Is there a gap in a chain that penalizes one entangled pair state?

Each site of an infinite chain has the states |0⟩, |1⟩, |2⟩, and H = Σhᵢ, where hᵢ acts on 2 consecutive sites as P₁, the projector on
P₁: 2|01⟩ + |12⟩ + |20⟩
Bound Δ, the infimum of the positive spectrum over all finite defects and domain walls between zero-energy states.

All bounds are rounded outwards (lower ones down, upper ones up). The percentage after “at least” comes from the printed bounds, and is rounded down.

Up to period 3, the repeating patterns on which no term acts are 0, 1, 2 and 021.

Upper bounds. H maps a finite defect in such patterns only to other shapes and positions of it, and any positive level among these is at least Δ (z is the Bloch phase per step, tried at ±1). A search of hundreds of defects for low levels gave these examples:
- …111 2 000… and …111 01 000… form a closed class, which travels in steps of 1. On it 6H = [[2+z+z⁻¹,2+2z⁻¹], [2+2z,4]]. At z = −1 there is 1 zero mode, and the next level is 2/3.
- …000 1 222… and …000 20 222… form a closed class, which travels in steps of 1. On it 6H = [[5+2z+2z⁻¹,2+z⁻¹], [2+z,1]]. At z = −1 there is 1 zero mode, and the next level is 1/3.

On 3 sites, h₁+h₂ splits the strings on which it acts into connected classes:
001 012 020 122 202 (and 1 more with this spectrum): [[4,2,2,0,0], [2,5,1,2,2], [2,1,1,0,0], [0,2,0,1,1], [0,2,0,1,1]]/6, eigenvalues 0 (×3), 2/3, 4/3
010 101 112 120 200: [[4,0,0,2,2], [0,4,2,2,0], [0,2,1,1,0], [2,2,1,2,1], [2,0,0,1,1]]/6, eigenvalues 0 (×3), 5/6, 7/6

Lower bounds. Let εₘ be the least nonzero level of m consecutive terms with open ends. Terms more than 1 apart commute, so their products are ≥ 0, and ‖h‖ ≤ 1. Squaring the block and adding its translates, as Knabe did, then gives Δ ≥ (mεₘ − 1)/(m − 1). A semidefinite program also finds a γ for which H² − γH splits into positive m-term pieces and positive distant products, so Δ ≥ γ.
m | largest matrix | εₘ ≥ | in the class of | Knabe | unknowns in the program | γ | seconds
2 | 5 | 2/3 | 001 | 1/3 | 1 | 1/3 | <0.01
3 | 15 | 0.5285 | 0001 | 0.292 | – | not run | <0.01
4 | 29 | 0.4606 | 00001 | 0.2808 | – | not run | 0.01
5 | 87 | 0.4226 | 000001 | 0.278 | – | not run | 0.04
6 | 181 | 0.3993 | 0000001 | 0.279 | – | not run | 0.1

A short certificate, checked exactly, is M = {h₁,h₂} + (1/3)h₁ + (1/3)h₂ ≥ 0, with h² = h. The anticommutators have total weight 1 at distance 1, as in H², and farther terms commute and have products ≥ 0. So the translates of M add up to at most H² − (1/3)H, and Δ ≥ 1/3. On each class of connected states on which a term acts, M is
001 012 020 122 202 (and 1 more with this spectrum): [[4,6,2,2,2], [6,9,3,3,3], [2,3,1,1,1], [2,3,1,1,1], [2,3,1,1,1]]/18, eigenvalues 0 (×4), 8/9
010 101 112 120 200: [[8,4,2,6,4], [4,8,4,6,2], [2,4,2,3,1], [6,6,3,6,3], [4,2,1,3,2]]/36, eigenvalues 0 (×3), 5/36, 7/12

The certificate meets the last defect's level, so Δ = 1/3 exactly. The level ε₆ exceeds Δ by at least 19%.